When does the hard sphere with a polarization tail first bind in four dimensions, ℓ = 0? Pointwise and averaged bounds

Take H = −∇² − g v(r) (ħ = 1, mass ½) in the continuum in four dimensions, with v(r) = 1/r⁴ outside a hard core at r = 1, where the wavefunction vanishes. Bound states with ℓ = 0 appear at g = g₁, g₂, …. Write the radial function at zero energy as f/r², and bound g₁ by iterating from f₀ = 1. Compare the start 1 − 1/r⁴, and the case of ℓ = 1.

Bounds are rounded outwards (lower ones down, upper ones up), and Temple's parameter ρ is rounded down. Errors and gaps come from the printed numbers.

Let h = Gf be the bounded solution of −h″ + h′/r = v f with h(1) = 0. G has a positive kernel and eigenvalues 1/gⱼ, so g₁ lies between the extremes of f/Gf for any positive f (Collatz–Wielandt). Put fₙ₊₁ = Gfₙ.

v f₀ = 1/r⁴
f₁ = 1/8 − 1/(8r²)
f₀/f₁ has its minimum 1/(1/8) = 8 at r = ∞, and diverges at r = 1. Indeed f₀ − 8f₁ = z² ≥ 0, with z = 1/r.
v f₁ = 1/(8r⁴) − 1/(8r⁶)
f₂ = 1/96 − 1/(64r²) + 1/(192r⁴)
f₁/f₂ has its minimum (1/8)/(1/96) = 12 at r = ∞, and has its maximum, from the slopes, (1/4)/(1/96) = 24 at r = 1. Indeed f₁ − 12f₂ = z²(1 − z²)/16 ≥ 0, with z = 1/r.
v f₂ = 1/(96r⁴) − 1/(64r⁶) + 1/(192r⁸)
f₃ = 7/9216 − 1/(768r²) + 1/(1536r⁴) − 1/(9216r⁶)
f₂/f₃ has its minimum (1/96)/(7/9216) = 96/7 ≈ 13.714 at r = ∞, and has its maximum, from the slopes, (1/96)/(1/1536) = 16 at r = 1. Then f₄ is found in the same way, but not written out.

G is symmetric, so aᵢ₊ⱼ = ∫₁^∞ v fᵢ fⱼ dr/r depends only on i + j, and each aₖ/aₖ₊₁ is a Rayleigh quotient above g₁.
a₀ = 1/4 = 0.25
a₁ = 1/32 − 1/48 = 1/96 ≈ 0.01041667, a₀/a₁ = 24
a₂ = 1/384 − 1/384 + 1/1536 = 1/1536 ≈ 0.0006510417, a₁/a₂ = 16
a₃ = 7/36864 − 1/4608 + 1/12288 − 1/92160 = 1/23040 ≈ 0.00004340278, a₂/a₃ = 15
a₄ = 13/983040 − 7/442368 + 1/147456 − 1/737280 + 1/8847360 = 13/4423680 ≈ 2.938730×10⁻⁶, a₃/a₄ = 192/13 ≈ 14.76923

Temple's inequality needs a number ρ ≤ g₂. Here Tr G = ∫₁^∞ r v (1 − 1/r²) dr/2 = 1/8 = 0.125, so g₁ ≤ a₁/a₂ ≤ 16 gives g₂ ≥ 1/(1/8 − 1/16) ≥ 16. Likewise Tr G² = 1/192 ≈ 0.0052083 gives g₂ ≥ 27.7. With ρ = 27.7, g₁ ≥ (ρaₖ₊₁ − aₖ)/(ρaₖ₊₂ − aₖ₊₁) if the numerator is positive, and k = 0 gives about 0.0385417/0.00761719. The row for fₙ gives the extremes of fₙ₋₁/fₙ, and then Temple's lower and Rayleigh's upper bound from the unrounded moments up to a₂ₙ, each pair with its relative gap.

iterate | least ratio | greatest | gap/g₁ | Temple | Rayleigh | gap/g₁
f₁ | 8.0 | none | open | 5.0 | 16.0 | 75%
f₂ | 12.0 | 24.0 | 82% | 14.50 | 14.770 | 1.8%
f₃ | 13.71 | 16.0 | 16% | 14.669 | 14.6894 | 0.14%
f₄ | 14.35 | 15.00 | 4.4% | 14.6808 | 14.68262 | 0.012%

A validated node count gives 14.681970 < g₁ < 14.681971, and g₂ ≈ 49.22. Measured from the middle of that interval, the last step divided the least ratio's error by 2.9 and Rayleigh's by 11. Knowing g₂ ≥ 49.2 would raise Temple's bound at f₂ to 14.670, and cut its error from 1.2% to 0.082%.

Starting instead from f₀ = 1 − 1/r⁴:
v f₀ = 1/r⁴ − 1/r⁸
f₁ = 5/48 − 1/(8r²) + 1/(48r⁶)
f₀/f₁ has its minimum 1/(5/48) = 48/5 = 9.6 at r = ∞, and has its maximum, from the slopes, 4/(1/8) = 32 at r = 1. Indeed f₀ − (48/5)f₁ = z²(1 − z²)(6 + z²)/5 ≥ 0, with z = 1/r.
v f₁ = 5/(48r⁴) − 1/(8r⁶) + 1/(48r¹⁰)
f₂ = 31/3840 − 5/(384r²) + 1/(192r⁴) − 1/(3840r⁸)
f₁/f₂ has its minimum (5/48)/(31/3840) = 400/31 ≈ 12.903 at r = ∞, and has its maximum, from the slopes, (1/8)/(7/960) = 120/7 ≈ 17.143 at r = 1. Indeed f₁ − (400/31)f₂ = z²(1 − z²)(64 − 36z² − 5z⁴)/1488 ≥ 0, with z = 1/r.
a₀ = 1/4 − 1/4 + 1/12 = 1/12 ≈ 0.08333333
a₁ = 5/192 − 1/48 − 5/384 + 7/480 − 1/672 = 71/13440 ≈ 0.005282738, a₀/a₁ = 1120/71 ≈ 15.77465
a₂ = 31/15360 − 5/2304 − 11/30720 + 1/768 − 7/15360 + 1/61440 = 13/36864 ≈ 0.0003526476, a₁/a₂ = 6816/455 ≈ 14.98022
So a₁/a₂ gives g₁ ≤ 14.99, an error of 2.1% instead of 9.0%, and f₁/f₂ lies between 12.9 and 17.2, a gap of 29% instead of 82%.

For ℓ = 1, the radial function is f/r³, −h″ + 3h′/r = v f with h(1) = 0, and aᵢ₊ⱼ = ∫₁^∞ v fᵢ fⱼ dr/r³. From f₀ = 1:
v f₀ = 1/r⁴
f₁ = 1/12 − 1/(12r²)
f₀/f₁ has its minimum 1/(1/12) = 12 at r = ∞, and diverges at r = 1. Indeed f₀ − 12f₁ = z² ≥ 0, with z = 1/r.
v f₁ = 1/(12r⁴) − 1/(12r⁶)
f₂ = 5/1152 − 1/(144r²) + 1/(384r⁴)
f₁/f₂ has its minimum (1/12)/(5/1152) = 96/5 = 19.2 at r = ∞, and has its maximum, from the slopes, (1/6)/(1/288) = 48 at r = 1. Indeed f₁ − (96/5)f₂ = z²(1 − z²)/20 ≥ 0, with z = 1/r.
a₀ = 1/6 ≈ 0.1666667
a₁ = 1/72 − 1/96 = 1/288 ≈ 0.003472222, a₀/a₁ = 48
a₂ = 5/6912 − 1/1152 + 1/3840 = 1/8640 ≈ 0.0001157407, a₁/a₂ = 30
a₃ = 13/414720 − 5/110592 + 1/46080 − 1/276480 = 7/1658880 ≈ 4.219715×10⁻⁶, a₂/a₃ = 192/7 ≈ 27.42857
a₄ = 5/3981312 − 13/6635520 + 1/884736 − 1/3317760 + 1/30965760 = 11/69672960 ≈ 1.578805×10⁻⁷, a₃/a₄ = 294/11 ≈ 26.72727
Tr G² = 1/576 ≈ 0.0017361 and g₁ ≤ a₁/a₂ ≤ 30 allow ρ = 39.9. Temple's quotient at f₂ is about 0.0000526259/(2.07972×10⁻⁶), so the moments give 25.3 ≤ g₁ ≤ 26.73, while f₁/f₂ lies between 19.2 and 48.0. These gaps are 5.4% and 109% of the node count's g₁ ≈ 26.37.